Electrons at fillings 2/9, 3/8 and 5/7 of graphene's N = 1 Landau level, between two metal gates

Spin-polarized electrons on the infinite plane are confined to graphene's N = 1 Landau level, with ν particles per flux quantum. Lengths are in magnetic lengths ℓ, and energies in e²/ℓ. Metal planes lie at distance 1.5 on both sides. The pair potential is v(r) = Σⱼ (−1)ʲ/√(r² + 9j²), summed over all integers j, with transform v̂(k) = 2π tanh(1.5k)/k. The level's form factor is F = 1 − (1/4)x, with x = k². We bound ε, the least interaction energy per particle less the uniform mean field, in this projected model.

Bounds are rounded outwards: lower ones and their terms down, and upper ones (the trial states' energies) up. Gaps and percentages come from the printed numbers.

The guiding centres Rⱼ have a structure factor s = ⟨|Σⱼ exp(ik·Rⱼ)|²⟩/N ≥ 0, averaged over angles and without the mean density's peak. Write x = k² and [f] = ∫s f exp(−x/2) dx. A particle has on average aₘ = 2ν − 2(−1)ᵐ + [Lₘ] ≥ 0 partners of relative angular momentum m, with Laguerre's Lₘ(x). The statistics make aₘ = 0 for even m. Pairs of holes can't be negative in number either, so aₘ ≥ 8 − 4/ν for odd m. With U = (1 − (1/4)x)² v̂/(4π), ε = ε₀ + [U]/2, where ε₀ = −½∫U exp(−x/2) dx = −0.24308, rounded down. Since s ≥ 0, any W ≤ U has [W] ≤ [U]. A certificate is a W whose moment the constraints bound from below. Interval arithmetic proves each inequality for all x > 0.

Those are the pair constraints. For three-fermion operators O, ⟨O†O + OO†⟩ ≥ 0 gives matrix conditions on the same unknowns. T2 is for a pair with odd m and a hole with angular momentum j about it, up to some m + j. Its diagonal is aₘ/4 + [ψ] ≥ 1, where ψ = 2(i!/(i + l)!) xˡ Lᵢ⁽ˡ⁾(x)² exp(−x/2), i = min(m, j) and l = |m − j|. T1 is for three particles, up to some total angular momentum, and starts with 3a₁ + a₃ ≥ 16 − 16/(3ν).

ν = 2/9.
W = 0.2619L₀ + 0.1203L₁ + 0.0524L₂ + 0.011L₃ = 0.4456 − 0.2581x + 0.0854x²/2 − 0.011x³/6 ≤ U

x | 0.5 | 1 | 1.9 | 4 | 7.7 | 10 | 15
U | 0.4255 | 0.2546 | 0.0968 | 0 | 0.1541 | 0.3557 | 0.9763
W | 0.3270 | 0.2284 | 0.0968 | −0.0209 | 0.1529 | 0.3013 | −0.0059

So [W] = 0.366 − 0.8912ν + 0.1203a₁ + 0.011a₃, and ε ≥ −0.24308 + 0.08397 = −0.15911.

ν = 3/8.
W = 0.21739L₀ + 0.0933L₁ + 0.04098L₂ + 0.00685L₃ = 0.35852 − 0.19581x + 0.06153x²/2 − 0.00685x³/6 ≤ U

x | 0.5 | 1 | 2 | 2.7 | 4 | 8 | 15
U | 0.4255 | 0.2546 | 0.0859 | 0.0317 | 0 | 0.1767 | 0.9763
W | 0.2682 | 0.1923 | 0.0808 | 0.0316 | −0.0055 | 0.1765 | 0.4904

So [W] ≥ 0.05972 + 0.07275a₁ + 0.00685(3a₁ + a₃ − 16/9), and ε ≥ −0.24308 + 0.02986 = −0.21322.

ν = 5/7.
W = 0.2609L₀ + 0.1181L₁ + 0.0542L₂ + 0.0126L₃ + 0.0028L₄ + 0.0004L₅ = 0.449 − 0.2775x + 0.1128x²/2 − 0.0278x³/6 + 0.0048x⁴/24 − 0.0004x⁵/120 ≤ U

x | 0.5 | 1 | 2.2 | 4 | 7.8 | 10 | 15 | 20.1
U | 0.4255 | 0.2546 | 0.0667 | 0 | 0.1615 | 0.3557 | 0.9763 | 1.807
W | 0.3238 | 0.2235 | 0.0667 | −0.0073 | 0.1612 | 0.3473 | 0.9328 | 1.741

So [W] ≥ 0.04681 + 0.1181(a₁ − 12/5) + 0.0126(a₃ − 12/5) + 0.0004(a₅ − 12/5), and ε ≥ −0.24308 + 0.02340 = −0.21968.

Upper bounds come from Hartree–Fock states. Uniform occupation gives νε₀, and each density wave adds its direct energy less its exchange. Laughlin's 1/p state has aₘ = 0 for m < p, so its energy is at most the largest that the constraints then allow. Each crystal starts as named and is iterated towards self-consistency, which changes its pattern where marked. One crystal that converged poorly, and one with nearly the same aₘ as another, are left out.

State | ν = 2/9 | ν = 3/8 | ν = 5/7
uniform occupation | −0.0540 | −0.0911 | −0.1736
stripes | −0.1200 (period 4.4) | −0.1601 (period 4) | −0.2016 (period 4.2)
triangular Wigner crystal | −0.1417 | −0.1762 | −0.2103 (of holes)
triangular crystal of 2-particle bubbles | −0.1291 (relaxed to a honeycomb) | −0.1450 | −0.1886 (of holes)
Laughlin fluid | −0.0787 (1/3 with quasiholes) | – | –
domains of Laughlin's 1/3 and 2/3 | – | −0.1467 | –

Optimized lower bounds follow, first from the pair constraints up to a given m, and last with one group of them left out.

Constraints | ν = 2/9 | ν = 3/8 | ν = 5/7 | Time
s ≥ 0 alone | −0.2431 | −0.2431 | −0.2431 | –
m ≤ 1 | −0.2127 | −0.2362 | −0.2355 | 0.03 s
m ≤ 3 | −0.1590 | −0.2177 | −0.2202 | 0.04 s
m ≤ 5 | −0.1534 | −0.2154 | −0.2197 | 0.08 s
m ≤ 7 | −0.1530 | −0.2153 | −0.2195 | 0.06 s
m ≤ 11 | −0.1528 | −0.2140 | −0.2194 | 0.08 s
m ≤ 15 | −0.1527 | −0.2140 | −0.2193 | 0.1 s
m ≤ 19 | −0.1526 | −0.2139 | −0.2192 | 0.1 s
pairs and T1 to 15 | −0.1526 | −0.2118 | −0.2192 | 0.2 s
pairs and T2 to 4 | −0.1526 | −0.2139 | −0.2192 | 0.1 s
pairs and T2 to 10 | −0.1520 | −0.2059 | −0.2172 | 0.6 s
pairs and T1 to 15 and T2 to 16 | −0.1504 | −0.2054 | −0.2166 | 1.2 s
m ≤ 19 without the statistics' zeros | −0.1528 | −0.2172 | −0.2195 | –
m ≤ 19 without aₘ ≥ 0 | −0.2362 | −0.2376 | −0.2192 | –
m ≤ 19 without hole pairs | – | – | −0.2406 | –

With gaps relative to the best trial state's gain over uniform occupation:
At ν = 2/9, −0.1504 ≤ ε ≤ −0.1417 (9.9%); T1 and T2 close 20% of the gap that pairs leave.
At ν = 3/8, −0.2054 ≤ ε ≤ −0.1762 (34%); T1 and T2 close 23% of the gap that pairs leave.
At ν = 5/7, −0.2166 ≤ ε ≤ −0.2103 (17%); T1 and T2 close 29% of the gap that pairs leave.

The first amplitudes at the relaxations' optima are uncertified, and 0 means under 0.0005.

m | 1 | 3 | 5 | 7
pseudopotential Vₘ | 0.183 | 0.0444 | 0.0145 | 0.00593
ν = 2/9: aₘ with pair constraints | 0 | 0 | 0 | 3.39
with T1 and T2 | 0 | 0 | 1.07 | 1.17
in the best trial state | 0.03 | 0.31 | 1.03 | 1.64
ν = 3/8: aₘ with pair constraints | 0 | 1.37 | 4.63 | 0.57
with T1 and T2 | 0 | 2.39 | 2.19 | 1.22
in the best trial state | 0.46 | 1.80 | 2.13 | 1.34
ν = 5/7: aₘ with pair constraints | 2.40 | 2.40 | 3.49 | 3.83
with T1 and T2 | 2.40 | 2.61 | 3.44 | 2.93
in the best trial state | 2.45 | 2.76 | 3.12 | 3.10